Low levels of a cored Dehnen halo, bounded by tangent power laws

In the continuum in three dimensions, H = −½∇² + V(r) (ħ = 1, unit mass), with V(r) = −80(1 + 2r)/(1 + r)². A level (n,ℓ) has n radial nodes and angular momentum ℓ. Bound (0,0), (0,1), (0,3), (2,0), (1,2), (0,4), (2,1), (1,3) and (3,0), with errors relative to each level's binding energy.

Bounds are rounded outwards (lower ones down, upper ones up). Errors and gaps come from the printed numbers.

Here V′ = 160r/(1 + r)³ is positive, and V″ = −160(2r − 1)/(1 + r)⁴. If V is a convex function of h(r), each tangent c + a h lies below V and bounds every level from below, by min–max. Concavity gives upper bounds. Any contact radius t is valid. The tables round the best t, and give the tangent's a and c, the level in the potential a h, and the bound that results. Errors are measured from the middle of the node count's intervals, in the last table.

For h = −1/r, rV″ + 2V′ = 480r/(1 + r)⁴ is positive, so V is convex in h. Then a = 160t³/(1 + t)³ and c = −80(1 + 3t)/(1 + t)³. The Coulomb levels give E ≥ c − 0.5a²/N², with N = n + ℓ + 1. This is best where t³V′ = 160t⁴/(1 + t)³ equals N².
level | N | t | a | c | level of a h | lower | error
(0,0) | 1 | 0.35 | 2.788 | −66.66 | −3.89 | −70.6 | 4.5%
(0,1) | 2 | 0.55 | 7.148 | −56.93 | −6.39 | −63.4 | 3.8%
(0,3) | 4 | 0.92 | 17.60 | −42.50 | −9.68 | −52.2 | 2.8%
(2,0) | 3 | 0.74 | 12.31 | −48.90 | −8.42 | −57.4 | 18%
(1,2) | 4 | 0.92 | 17.60 | −42.50 | −9.68 | −52.2 | 8.8%
(0,4) | 5 | 1.09 | 22.697 | −37.42 | −10.30 | −47.8 | 2.6%
(2,1) | 4 | 0.92 | 17.60 | −42.50 | −9.68 | −52.2 | 15%
(1,3) | 5 | 1.09 | 22.697 | −37.42 | −10.30 | −47.8 | 8.0%
(3,0) | 4 | 0.92 | 17.60 | −42.50 | −9.68 | −52.2 | 23%

For h = r², rV″ − V′ = −480r²/(1 + r)⁴ is negative, so V is concave in h. Then a = 80/(1 + t)³ and c = −80(1 + 3t + 3t²)/(1 + t)³. The oscillator gives E ≤ c + M√(0.5a), with M = 4n + 2ℓ + 3. This is best where t³V′ = 160t⁴/(1 + t)³ equals 0.25M².
level | M | t | a | c | level of a h | upper | error
(0,0) | 3 | 0.46 | 25.706 | −77.498 | 10.755 | −66.74 | 1.2%
(0,1) | 5 | 0.65 | 17.809 | −75.109 | 14.920 | −60.18 | 1.5%
(0,3) | 9 | 1 | 10.000 | −70.000 | 20.125 | −49.87 | 1.8%
(2,0) | 11 | 1.19 | 7.617 | −67.16 | 21.47 | −45.6 | 6.4%
(1,2) | 11 | 1.19 | 7.617 | −67.16 | 21.47 | −45.6 | 4.9%
(0,4) | 11 | 1.19 | 7.6165 | −67.165 | 21.466 | −45.69 | 1.9%
(2,1) | 13 | 1.37 | 6.0096 | −64.55 | 22.53 | −42.0 | 7.2%
(1,3) | 13 | 1.37 | 6.0096 | −64.55 | 22.53 | −42.0 | 5.1%
(3,0) | 15 | 1.56 | 4.768 | −61.90 | 23.16 | −38.7 | 9.1%

A validated node count gives the true levels. They are shown with the gap between the best bounds above, the uncertified mean radius, and the local power 1 + rV″/V′ there:
level | E between | envelope gap | ⟨r⟩ | power
(0,0) | −67.547 and −67.546 | 5.7% | 0.438 | 1.09
(0,1) | −61.083 and −61.082 | 5.3% | 0.633 | 0.84
(0,3) | −50.779 and −50.778 | 4.6% | 0.996 | 0.50
(2,0) | −48.712 and −48.711 | 24% | 1.14 | 0.40
(1,2) | −47.973 and −47.972 | 14% | 1.16 | 0.39
(0,4) | −46.575 and −46.574 | 4.5% | 1.18 | 0.38
(2,1) | −45.236 and −45.235 | 23% | 1.32 | 0.29
(1,3) | −44.279 and −44.278 | 13% | 1.34 | 0.28
(3,0) | −42.57 and −42.56 | 32% | 1.50 | 0.20

Of the eight steps between these levels in order of energy, the envelopes prove (0,0) < (0,1) and (0,1) < (0,3). Convexity in −1/r itself (Baumgartner–Grosse–Martin) puts (1,2) above (0,3), (2,1) above (1,2), (1,3) above (0,4) and (3,0) above (2,1), in fact by 2.8, 2.7, 2.3 and 2.7. Concavity in r² puts (2,0) below (1,2), (1,2) below (0,4) and (2,1) below (1,3), in fact by 0.74, 1.4 and 0.96.